Frustrating spins 5/2 on a doubly bridged pair of triangles

All 6 sites have spin s = 5/2. H = Σ J Sᵢ·Sⱼ over 8 bonds:
J = 2 on 2–5, 3–4
J = 1 on 1–2, 1–3, 4–6, 5–6
J = x on 2–3, 4–5
As x rises from 0, bound the first point x* at which the ground state's total spin changes.

Bounds are rounded outwards (lower ones down, upper ones up), and the intercepts and slopes of the states' lines are rounded up.

Write H = A + xB. For x ≤ 0, Lieb–Mattis applies to the sublattices {1,4,5} and {2,3,6}, of spins 3×5/2 = 15/2 and 3×5/2 = 15/2, so S = 0. Let E be the lowest energy with S = 0, and F that of the other 15 sectors. Certified diagonalization (0.6 s) gives, at x = 0:
S | multiplets | energy ≥ | slope ⟨B⟩ ≤
0 | 111 | −58.973 | 10.882
1 | 315 | −58.181 | 10.858
2 | 475 | −56.580 | 10.813
3 | 575 | −54.137 | 10.762
The 12 sectors left out have energy ≥ −50.809.

Split B into solvable pieces:
  S₂·S₃ ≥ −(5/2)×(5/2 + 1) = −8.75; likewise S₄·S₅
So B ≥ −2×8.75 = −17.5. By Weyl, F ≥ −58.181 − 17.5x while E's state at x = 0 gives E ≤ −58.972 + 10.882x, so x* ≥ 0.791/28.382 ≥ 0.0278.

E and F are concave, so they lie above their chords and below their states' lines ⟨A⟩ + x⟨B⟩. The spin holds while one of E's lines is under F's chords, and has changed once one of F's lines is under E's chords.
x = 2: E ≥ −63.211 with line −37.418 − 12.896x, and F ≥ −63.011 (S = 1) with line −36.95 − 13.03x.
  −58.972 + 10.882x minus F's chord is −0.791 at 0 and 25.803 at 2, so x* ≥ 2×0.791/26.594 ≥ 0.059.
x = 1: E ≥ −53.172 with line −48.656 − 4.514x, and F ≥ −52.675 (S = 1) with line −47.566 − 5.108x.
  −58.972 + 10.882x minus F's chord is −0.791 at 0 and 4.585 at 1, so x* ≥ 1×0.791/5.376 ≥ 0.14.
x = 0.5: E ≥ −54.138 with line −57.923 + 7.572x, and F ≥ −53.387 (S = 1) with line −57.067 + 7.363x.
  [0, 0.5] is safe: at worst, where two of E's lines meet at 1.049/3.31, −55.523 < −55.143.
  −57.923 + 7.572x minus F's chord is −0.75 at 0.5 and 2.324 at 1, so x* ≥ 0.5 + 0.5×0.75/3.074 ≥ 0.62.
x = 0.8: E ≥ −52.767 with line −53.359 + 0.741x, and F ≥ −52.142 (S = 1) with line −52.228 + 0.109x.
  [0.5, 0.8] is safe: at worst, where two of E's lines meet at 4.564/6.831, −52.863 < −52.690.
  [0.8, 1] is safe: at worst, where two of E's lines meet at 4.703/5.255, −52.695 < −52.396.
  −48.656 − 4.514x minus F's chord is −0.495 at 1 and 5.327 at 2, so x* ≥ 1 + 1×0.495/5.822 ≥ 1.08.
x = 1.5: E ≥ −57.2568 with line −41.3141 − 10.6284x, and F ≥ −56.9624 (S = 1) with line −40.6257 − 10.891x.
  −48.656 − 4.514x minus F's chord is −0.495 at 1 and 1.5354 at 1.5, so x* ≥ 1 + 0.5×0.495/2.0304 ≥ 1.12.
x = 1.2: E ≥ −54.4385 with line −45.0033 − 7.8625x, and F ≥ −54.0433 (S = 1) with line −44.0968 − 8.2886x.
  [1, 1.2] is safe: at worst, where two of E's lines meet at 3.6527/3.3485, −53.580 < −53.297.
  [1.2, 1.5] is safe: at worst, where two of E's lines meet at 3.6892/2.7659, −55.490 < −55.346.
  −41.3141 − 10.6284x minus F's chord is −0.2943 at 1.5 and 0.4401 at 2, so x* ≥ 1.5 + 0.5×0.2943/0.7344 ≥ 1.70.
x = 1.8: E ≥ −60.6989 with line −38.7571 − 12.1897x, and F ≥ −60.4684 (S = 1) with line −38.2168 − 12.3619x.
  [1.5, 1.8] is safe: at worst, where two of E's lines meet at 2.557/1.5613, −58.720 < −58.573.
  [1.8, 2] is safe: at worst, where two of E's lines meet at 1.3391/0.7063, −61.867 < −61.689.

So S = 0 for every x up to 2, and x* is larger, if it exists. Classical spins start to cant near 0.500. Further diagonalization finds a ground state with S = 0 at x = 3, 5 and 10.